Binary alloy on the simple cubic lattice, with V₁, V₂, V₃ and W

The infinite simple cubic lattice consists of the integer points (x, y, z), with metric R² = x² + y² + z². Each site has an occupation n = 0 or 1, and H = Σ V nᵢnⱼ + Σ W nᵢnⱼnₖ, counting each pair once, with couplings labelled by symmetry class. A solute atom has n = 1, and a host atom n = 0. W acts on every image of the right triangle (0,0,0), (1,1,0), (0,0,1) (24 per site).

class | R² | example | pairs per site
1 | 1 | (0,0,0) to (1,0,0) | 3
2 | 2 | (0,0,0) to (1,1,0) | 6
3 | 3 | (0,0,0) to (1,1,1) | 4

Bound the least energy per site E₀ at each concentration θ from 0 to 1, for (V₁, V₂, V₃, W) = (6, 3, 6, −1), (12, 6, 1, 1) and (5, 2, −2, 1).

With spatial averages θ = ⟨n⟩, P = ⟨nᵢnⱼ⟩ and T = ⟨nᵢnⱼnₖ⟩, the energy per site is E = 3V₁P₁ + 6V₂P₂ + 4V₃P₃ + 24WT. An inequality that holds in every state of a small cluster can be averaged over all the cluster's symmetry images. That makes it a linear constraint on these moments in any configuration, periodic or not. Below, a, b, c, … are the values on a cluster's sites, in order, and brackets give the classes of their pairs. Coexisting domains of two structures attain the chord between their points (θ, E). Kanamori's method proves a chord to be E₀ by writing E minus the chord as a sum of nonnegative terms.

For (6, 3, 6, −1), E = 18P₁ + 18P₂ + 24P₃ − 24T. A search of periodic cells suggests these structures, with moments (θ, P₁, P₂, P₃, T):
I: the pure host; (0, 0, 0, 0, 0); E = 0
II: solute atoms only at (0,0,0), with periods (2,0,0), (0,2,0), (0,0,2) (8-site cell, space group Pm-3m); (1/8, 0, 0, 0, 0); E = 0
III: solute atoms only where 2x + 2y + z ≡ 0 mod 4 (4-site cell, space group I4/mmm); (1/4, 0, 1/12, 0, 0); E = 3/2
IV: solute atoms only at (0,0,0), (1,1,0), (1,0,1), with periods (2,0,0), (0,2,0), (0,0,2) (8-site cell, space group Pm-3m); (3/8, 0, 1/4, 0, 0); E = 9/2
V: solute atoms only where x + y + z ≡ 0 mod 2 (2-site cell, rock-salt order); (1/2, 0, 1/2, 0, 0); E = 9
VI: the pure solute; (1, 1, 1, 1, 1); E = 36

On the right triangle a (0,0,0), b (1,1,0), c (0,0,1) [bc in class 3; abc in T], L₁ = ⟨bc(1−a)⟩ = P₃ − T ≥ 0.
Chord I–II is exact, as E = 24L₁ + 18P₁ + 18P₂ ≥ 0.
On the cube a (0,0,0), b (1,0,0), c (0,1,0), d (1,1,0), e (0,0,1), f (1,0,1), g (0,1,1), k (1,1,1), add these lines, whose means follow the arrows:
  −4(a + b + c + d + e + f + g + k) → −32θ
  4(ab + ac + ae + bd + bf + cd + cg + dk + ef + eg + fk + gk) → 48P₁
  4(ad + af + ag + bc + be + bk + ce + ck + df + dg + ek + fg) → 48P₂
  4(ak + bg + cf + de) → 16P₃
  −3(abg + abk + acf + ack + ade + adk + aek + afk + agk + bcf + bcg + bde + bdg + beg + bfg + bgk + cde + cdf + cef + cfg + cfk + def + deg + dek) → −72T
Over 2⁸ states the least sum is −4, so L₂ = 1 − 8θ + 12P₁ + 12P₂ + 4P₃ − 18T ≥ 0.
Chord II–III is exact, as E − (12θ − 3/2) = (3/2)L₂ + 18P₃ + 3T ≥ 0.
On the sites of L₂, add:
  −4(a + b + c + d + e + f + g + k) → −32θ
  2(ab + ac + ae + bd + bf + cd + cg + dk + ef + eg + fk + gk) → 24P₁
  2(ad + af + ag + bc + be + bk + ce + ck + df + dg + ek + fg) → 24P₂
  3(ak + bg + cf + de) → 12P₃
  −(abg + abk + acf + ack + ade + adk + aek + afk + agk + bcf + bcg + bde + bdg + beg + bfg + bgk + cde + cdf + cef + cfg + cfk + def + deg + dek) → −24T
Over 2⁸ states the least sum is −6, so L₃ = 3 − 16θ + 12P₁ + 12P₂ + 6P₃ − 12T ≥ 0.
Chord III–IV is exact, as E − (24θ − 9/2) = 6L₁ + (3/2)L₃ + 9P₃ ≥ 0.
On the rectangle a (0,0,0), b (1,1,0), c (0,0,1), d (1,1,1), add:
  −4(a + b + c + d) → −16θ
  4(ac + bd) → 8P₁
  4(ab + cd) → 8P₂
  4(ad + bc) → 8P₃
  −3(abc + abd + acd + bcd) → −12T
Over 2⁴ states the least sum is −4, so L₄ = 1 − 4θ + 2P₁ + 2P₂ + 2P₃ − 3T ≥ 0.
Chord IV–V is exact, as E − (36θ − 9) = 9L₄ + 6P₃ + 3T ≥ 0.
On (0,0,0), (1,1,0), (0,0,1) [ac in class 1; ab in 2; bc in 3; abc in T], L₅ = ⟨(1−a)(1−b)(1−c)⟩ = 1 − 3θ + P₁ + P₂ + P₃ − T ≥ 0.
Chord V–VI is exact, as E − (54θ − 18) = 6L₁ + 18L₅ ≥ 0.

The formation energies E − 36θ are −9/2 (II), −15/2 (III), −9 (IV) and −9 (V). A linear program at fixed θ also bounds E₀, starting from the range that the one-site moment leaves each term alone (Fréchet's inequalities). The table gives its bound at the θ of II, III, IV and V as larger clusters are admitted, and the worst gap there, relative to the 3 by which V beats a random arrangement with the same θ, which has E = 12.

θ | 1/8 | 1/4 | 3/8 | 1/2 | gap
each term alone (Fréchet) | −3 | −6 | −9 | −12 | 700%
plus L on ≤ 3 sites | 0 | 0 | 9/4 | 9 | 75%
plus L on ≤ 4 sites | 0 | 0 | 9/2 | 9 | 50%
plus L on ≤ 8 sites | 0 | 3/2 | 9/2 | 9 | 0

For (12, 6, 1, 1), E = 36P₁ + 36P₂ + 4P₃ + 24T. The candidates are:
I: θ = 0, E = 0
II: θ = 1/8, E = 0
VII: solute atoms only at (0,0,0), with periods (1,1,1), (1,−1,1), (−1,1,1) (4-site cell, space group Im-3m); (1/4, 0, 0, 1/4, 0); E = 1
VIII: solute atoms only at (0,0,0), (1,0,0), (0,1,1), with periods (2,0,0), (0,2,0), (0,0,2) (8-site cell, space group P4/mmm); (3/8, 1/12, 1/12, 1/4, 1/24); E = 8
V: θ = 1/2, E = 18
IX: host atoms only at (0,0,0), (1,1,0), (1,0,1), with periods (2,0,0), (0,2,0), (0,0,2) (8-site cell, space group Pm-3m); (5/8, 1/4, 1/2, 1/4, 1/8); E = 31
X: host atoms only where 2x + 2y + z ≡ 0 mod 4 (4-site cell, space group I4/mmm); (3/4, 1/2, 7/12, 1/2, 1/3); E = 49
XI: host atoms only at (0,0,0), with periods (2,0,0), (0,2,0), (0,0,2) (8-site cell, space group Pm-3m); (7/8, 3/4, 3/4, 3/4, 5/8); E = 72
VI: θ = 1, E = 100

Chord I–II is exact, as E = 36P₁ + 36P₂ + 4P₃ + 24T ≥ 0.
Chord II–VII is exact, as E − (8θ − 1) = L₂ + 24P₁ + 24P₂ + 42T ≥ 0.
On the cube a (0,0,0), b (1,0,0), c (0,1,0), d (1,1,0), e (0,0,1), f (1,0,1), g (0,1,1), k (1,1,1) [ab, ac, ae, bd, bf, cd, cg, dk, ef, eg, fk, gk in 1; ad, af, ag, bc, be, bk, ce, ck, df, dg, ek, fg in 2; ak, bg, cf, de in 3], the integer N = a+b+c+d+e+f+g+k has ⟨N⟩ = 8θ and ⟨N²⟩ = 8θ + 24P₁ + 24P₂ + 8P₃, so (N−2)(N−3) ≥ 0 gives L₆ = 3 − 16θ + 12P₁ + 12P₂ + 4P₃ ≥ 0.
On the sites of L₂, add:
  −(a + b + c + d + e + f + g + k) → −8θ
  −2(ak + bg + cf + de) → −8P₃
  abg + abk + acf + ack + ade + adk + aek + afk + agk + bcf + bcg + bde + bdg + beg + bfg + bgk + cde + cdf + cef + cfg + cfk + def + deg + dek → 24T
Over 2⁸ states the least sum is −4, so L₇ = 1 − 2θ − 2P₃ + 6T ≥ 0.
Chord VII–VIII is exact, as E − (56θ − 13) = 3L₆ + 4L₇ ≥ 0.
On the sites of L₆, N = a+b+c+d+e+f+g+k has ⟨N⟩ = 8θ and ⟨N²⟩ = 8θ + 24P₁ + 24P₂ + 8P₃, so (N−3)(N−4) ≥ 0 gives L₈ = 3 − 12θ + 6P₁ + 6P₂ + 2P₃ ≥ 0.
Chord VIII–V is exact, as E − (80θ − 22) = 4L₇ + 6L₈ ≥ 0.
On the sites of L₆, N = a+b+c+d+e+f+g+k has ⟨N⟩ = 8θ and ⟨N²⟩ = 8θ + 24P₁ + 24P₂ + 8P₃, so (N−4)(N−5) ≥ 0 gives L₉ = 5 − 16θ + 6P₁ + 6P₂ + 2P₃ ≥ 0.
Chord V–IX is exact, as E − (104θ − 34) = 4L₇ + 6L₉ ≥ 0.
On the sites of L₆, N = a+b+c+d+e+f+g+k has ⟨N⟩ = 8θ and ⟨N²⟩ = 8θ + 24P₁ + 24P₂ + 8P₃, so (N−5)(N−6) ≥ 0 gives L₁₀ = 15 − 40θ + 12P₁ + 12P₂ + 4P₃ ≥ 0.
On the sites of L₂, add:
  −2(a + b + c + d + e + f + g + k) → −16θ
  −3(ak + bg + cf + de) → −12P₃
  abg + abk + acf + ack + ade + adk + aek + afk + agk + bcf + bcg + bde + bdg + beg + bfg + bgk + cde + cdf + cef + cfg + cfk + def + deg + dek → 24T
Over 2⁸ states the least sum is −10, so L₁₁ = 5 − 8θ − 6P₃ + 12T ≥ 0.
Chord IX–X is exact, as E − (144θ − 59) = 24L₅ + L₁₀ + 4L₁₁ ≥ 0.
On (0,0,0), (1,1,1) [in class 3], L₁₂ = ⟨(1−a)(1−b)⟩ = 1 − 2θ + P₃ ≥ 0.
On a cluster of 8 sites, optimized weights (not listed), checked on all 2⁸ states, give L₁₃ = 1 + 46θ − 30P₁ − 30P₂ − 50P₃ + 66T ≥ 0.
Chord X–XI is exact, as E − (184θ − 89) = 86L₅ + (4/3)L₁₂ + (5/3)L₁₃ ≥ 0.
On (0,0,0), (1,0,0) [in class 1], L₁₄ = ⟨(1−a)(1−b)⟩ = 1 − 2θ + P₁ ≥ 0.
On (0,0,0), (1,1,0), (0,0,1) [ac in 1; bc in 3; abc in T], L₁₅ = ⟨c(1−a)(1−b)⟩ = θ − P₁ − P₃ + T ≥ 0.
Chord XI–VI is exact, as E − (224θ − 124) = 36L₅ + 28L₁₂ + 60L₁₄ + 60L₁₅ ≥ 0.
The formation energies E − 100θ are −25/2 (II), −24 (VII), −59/2 (VIII), −32 (V), −63/2 (IX), −26 (X) and −31/2 (XI).

For (5, 2, −2, 1), E = 15P₁ + 12P₂ − 8P₃ + 24T. The candidates are:
I: θ = 0, E = 0
VII: θ = 1/4, E = −2
XII: solute atoms only where y + z ≡ 0 mod 2 (2-site cell, space group P4/mmm); (1/2, 1/6, 1/6, 1/2, 1/6); E = 9/2
IX: θ = 5/8, E = 43/4
X: θ = 3/4, E = 37/2
XI: θ = 7/8, E = 117/4
VI: θ = 1, E = 43

Chord I–VII is exact, as E + 8θ = 8L₁₅ + 23P₁ + 12P₂ + 16T ≥ 0.
On the square a (0,0,0), b (1,0,0), c (0,1,0), d (1,1,0) [ab, ac, bd, cd in 1; ad, bc in 2], N = a+b+c+d has ⟨N⟩ = 4θ and ⟨N²⟩ = 4θ + 8P₁ + 4P₂, so (N−1)(N−2) ≥ 0 gives L₁₆ = 1 − 4θ + 4P₁ + 2P₂ ≥ 0.
On a (0,0,0), b (1,0,0), c (0,1,0), d (0,0,1), e (1,1,1), add:
  −(b + c + d) → −3θ
  bc + bd + cd → 3P₂
  −ae → −P₃
  abe + ace + ade → 3T
Over 2⁵ states the least sum is −1, so L₁₇ = 1 − 3θ + 3P₂ − P₃ + 3T ≥ 0.
Chord VII–XII is exact, as E − (26θ − 17/2) = (13/4)L₇ + (15/4)L₁₆ + (3/2)L₁₇ ≥ 0.
On the tetrahedron a (0,0,0), b (1,0,0), c (1,1,0), d (0,0,1) [ab in 1; cd in 3; acd, bcd in T], L₁₈ = ⟨abcd + (1−a)(1−b)(1−d) + d(1−a)(1−b)(1−c)⟩ = 1 − 2θ + P₁ − P₃ + 2T ≥ 0.
Chord XII–IX is exact, as E − (50θ − 41/2) = 2L₉ + (3/2)L₁₁ + 3L₁₈ ≥ 0.
Chord IX–X is exact, as E − (62θ − 28) = L₁₀ + 2L₁₁ + 3L₁₄ ≥ 0.
Chord X–XI is exact, as E − (86θ − 46) = 42L₅ + L₁₃ + 3L₁₄ ≥ 0.
Chord XI–VI is exact, as E − (110θ − 67) = 12L₅ + 16L₁₂ + 39L₁₄ + 36L₁₅ ≥ 0.
The formation energies E − 43θ are −51/4 (VII), −17 (XII), −129/8 (IX), −55/4 (X) and −67/8 (XI).

The searches whose results were kept took 3 s.